Weighted clusters for the spin-1/2 ring-exchange model on a six-coordinated tetragonal net, J = (1, 1), K = 0.1

Spins 1/2 sit on an infinite six-coordinated tetragonal net. Its 3D cell has eight sites (A1 to A8), and A2(1,0,0) is A2 shifted by (1,0,0) cells. Each cell's 24 bonds form two symmetry classes:
class 1, J₁ = 1: A1–A2, A1–A2(1,0,0), A1–A4, A1–A4(0,−1,0), A2–A5, A2–A5(0,−1,0), A3–A6, A3–A6(1,0,0), A3–A8, A3–A8(0,−1,0), A4–A5, A4–A5(1,0,0), A6–A7, A6–A7(0,−1,0), A7–A8, A7–A8(−1,0,0) (making sheets)
class 2, J₂ = 1: A1–A3, A1–A7(0,0,−1), A2–A6(0,1,0), A2–A8(−1,0,−1), A3–A5(0,−1,1), A4–A6(1,1,−1), A4–A8, A5–A7(0,1,0) (making chains)
H = Σ J Sᵢ·Sⱼ + K Σ R counts each bond once, with K = 0.1 and ħ = 1. Each cell has a term R on the rings A1–A2–A5–A4, A1–A2(1,0,0)–A5(1,−1,0)–A4(0,−1,0), A3–A6–A7(0,−1,0)–A8(0,−1,0) and A3–A6(1,0,0)–A7(1,0,0)–A8. It is the cyclic permutation of the four spins plus its inverse. Bound the ground-state energy per site, e.

Bounds are rounded outwards (lower ones down, upper ones up). Gaps and percentages come from the printed numbers.

Let c₁, c₂ be the means of ⟨S·S⟩ over each class and r that of ⟨R⟩ over the rings. Then e = 2c₁ + c₂ + 0.05 r. One bond has S·S = −3/4, 1/4 at total spin 0, 1, with levels −0.75, 0.25. R lies between −2 and 2. Term by term, e ≥ −3 × 0.75 − (1/2) × 0.2 = −2.3500.

Any state bounds e from above. These repeat a unit along the given cell vectors, perhaps with commuting or disjoint gates on top, so that interval arithmetic can evaluate them on the infinite lattice.
optimized unit | repeated by | e ≤
eight unentangled spins | (1,0,0) (0,1,0) (0,0,1) | −0.75 + 10⁻⁶
one 16-site cluster | (1,1,0) (1,0,−1) (1,−1,0) | −0.8289
one 16-site cluster joined by four 4-site gates | (1,0,0) (0,2,0) (0,0,1) | −0.8681

For Anderson's cluster bound, spread one cell's total couplings, 16 for c₁, 8 for c₂ and 0.4 for r, over the matching terms in a cluster, to make an operator W. Averaged over its symmetry copies, ⟨W⟩ = 8e in the ground state, so e ≥ λ/8 for its lowest eigenvalue λ. The weights can be tuned, and other terms added with weights that cancel over equivalent places, since neither changes that average. These are six of 49 clusters tried with tuned weights, each the best trade-off of bound and simplicity in its size range, except II, picked as a weaker contrast:
I, a class-1 bond with five of its ten neighbours: A1, A2, A4, A5, A7(0,0,−1), A8(−1,0,−1), A4(0,−1,0)
II, a hexagon with two of its 20 neighbours: A1, A2, A6(0,1,0), A7, A8, A4, A5, A3(0,1,0)
III, A1 with its six neighbours and two further sites: A1, A4, A2(1,0,0), A2, A4(0,−1,0), A3, A7(0,0,−1), A5, A5(1,−1,0)
IV, A1 with its six neighbours and three further sites: A1, A4, A2(1,0,0), A5(1,0,0), A2, A4(0,−1,0), A3, A7(0,0,−1), A5, A5(1,−1,0)
V, A1 with its six neighbours and six further sites: A1, A4, A2(1,0,0), A2, A4(0,−1,0), A3, A7(0,0,−1), A8, A8(0,0,−1), A5, A5(1,−1,0), A6(1,1,0), A6(1,1,−1)
VI, a class-1 square with twelve of its 16 neighbours: A1, A2, A5(0,−1,0), A4(0,−1,0), A4, A2(1,0,0), A2(0,−1,0), A4(−1,−1,0), A5, A1(−1,0,0), A1(0,−1,0), A5(1,−1,0), A3, A7, A3(0,0,−1), A7(0,0,−1)

The table has certified lower bounds on e, with the number of free weights in brackets. The gap is from a row's best bound to the best trial state's energy, relative to 0.8806, that state's depth below the infinite-temperature energy 0.0125.
cluster | sites | bonds by class | equal weights | tuned weights | added pair terms | added four-site terms | gap | seconds
I | 7 | 6+2 | −1.2323 | −1.1386 (6) | −1.1369 (8) | −1.1368 (9) | 31% | <0.1
II | 8 | 8+2 | −1.1970 | −1.1970 (1) | −1.1742 (2) | −1.1742 (3) | 35% | 0.1
III | 9 | 8+2 | −1.1399 | −0.9973 (3) | −0.9969 (4) | −0.9969 (5) | 15% | 0.1
IV | 10 | 10+2 | −1.1652 | −0.9973 (4) | −0.9969 (8) | −0.9966 (21) | 15% | 0.4
V | 13 | 10+6 | −1.1617 | −0.9957 (6) | −0.9887 (19) | not run | 14% | 1
VI | 16 | 16+4 | −1.1131 | −0.9872 (3) | −0.9635 (12) | not run | 11% | 17
On VI, tuned weights close 51% of the gap from −1.1131 and added pair terms 9.7%. The 7 sites of I beat the 8 of II by 0.0374.

Number the sites of III from 1 to 9. Each row's terms share its weight evenly.
for | terms | equal weight | mean in a ground state of that W | tuned weight
c₁ | 1–2, 1–3 | 4 | −0.211 | 7.7
c₁ | 1–4, 1–5 | 4 | −0.211 | 7.7
c₁ | 2–8, 3–9 | 4 | −0.484 | 0.3
c₁ | 4–8, 5–9 | 4 | −0.484 | 0.3
c₂ | 1–6, 1–7 | 8 | −0.451 | 8
r | 1–3–9–5, 1–4–8–2 | 0.4 | 0.125 | 0.4
Equal weights let c₁ be −0.484 on 2–8 but −0.211 on the equivalent 1–2. Tuning gives these two terms the weights 0.15 and 3.9, and both means become −0.326 in a mixture of the tuned W's lowest states. For total Sᶻ = 1/2, 3/2, 5/2, 7/2, 9/2, W's lowest levels are −7.9783, −7.9783, −7.9199, −7.8143, 6.8000. With these rounded weights, interval Cholesky factorization proves W ≥ −7.9784, so e ≥ −0.9973.

That optimum still tells apart operators that the lattice makes equivalent. Added terms equalize the set below.
added terms | mean beforehand | weight
S·S on 1–8, 1–9 | 0.249 | −4
S·S on 2–4, 3–5 | 0.250 | 4
The six earlier weights are now 7.7, 7.7, 0.3, 0.3, 8, 0.4. With this rounding, W ≥ −7.9753, so e ≥ −0.9970, a gain of 0.0003. The table's −0.9969 comes from a separate certificate, with the weights tuned to seven decimals.

The best lower bound is the table's entry for VI with added pair terms, whose certificate isn't printed. So −0.9635 ≤ e ≤ −0.8681, which is 0.1181 to 0.2135 below the unentangled state's −0.75. Diagonalizing 16 sites with periods (1,1,0) (1,−1,0) (0,0,1) gives an uncertified −0.9692, which the lower bound rules out for the infinite lattice.
uncertified mean | optimum of cluster VI | best trial state | difference × coefficient in e
c₁ | −0.3134 | −0.2997 | 0.0274
c₂ | −0.3352 | −0.2718 | 0.0634
r | −0.0302 | 0.0629 | 0.0047
The last column adds up to 0.0955, which differs from cluster VI's gap of 0.0954 owing to rounding.

Retuning cluster V, without added terms, at other values of K gives these bounds, beside its uncertified means:
K | e ≥ | c₁ | c₂ | r
−0.5 | −1.1223 | −0.33 | −0.27 | 0.79
−0.3 | −1.0541 | −0.34 | −0.30 | 0.57
−0.1 | −1.0106 | −0.34 | −0.32 | 0.30
0.3 | −1.0161 | −0.31 | −0.34 | −0.40
0.5 | −1.0748 | −0.28 | −0.32 | −0.76
0.9 | −1.2773 | −0.25 | −0.23 | −1.22
Used as a trial state at another K, the original ground state has energy e + (0.5 r)(K − 0.1), which can't be below that row's bound. Since e ≤ −0.8681, K = 0.9 gives r ≥ (−1.2773 + 0.8681)/0.4 ≥ −1.023 and K = −0.5 gives r ≤ (−1.1223 + 0.8681)/(−0.3) ≤ 0.848.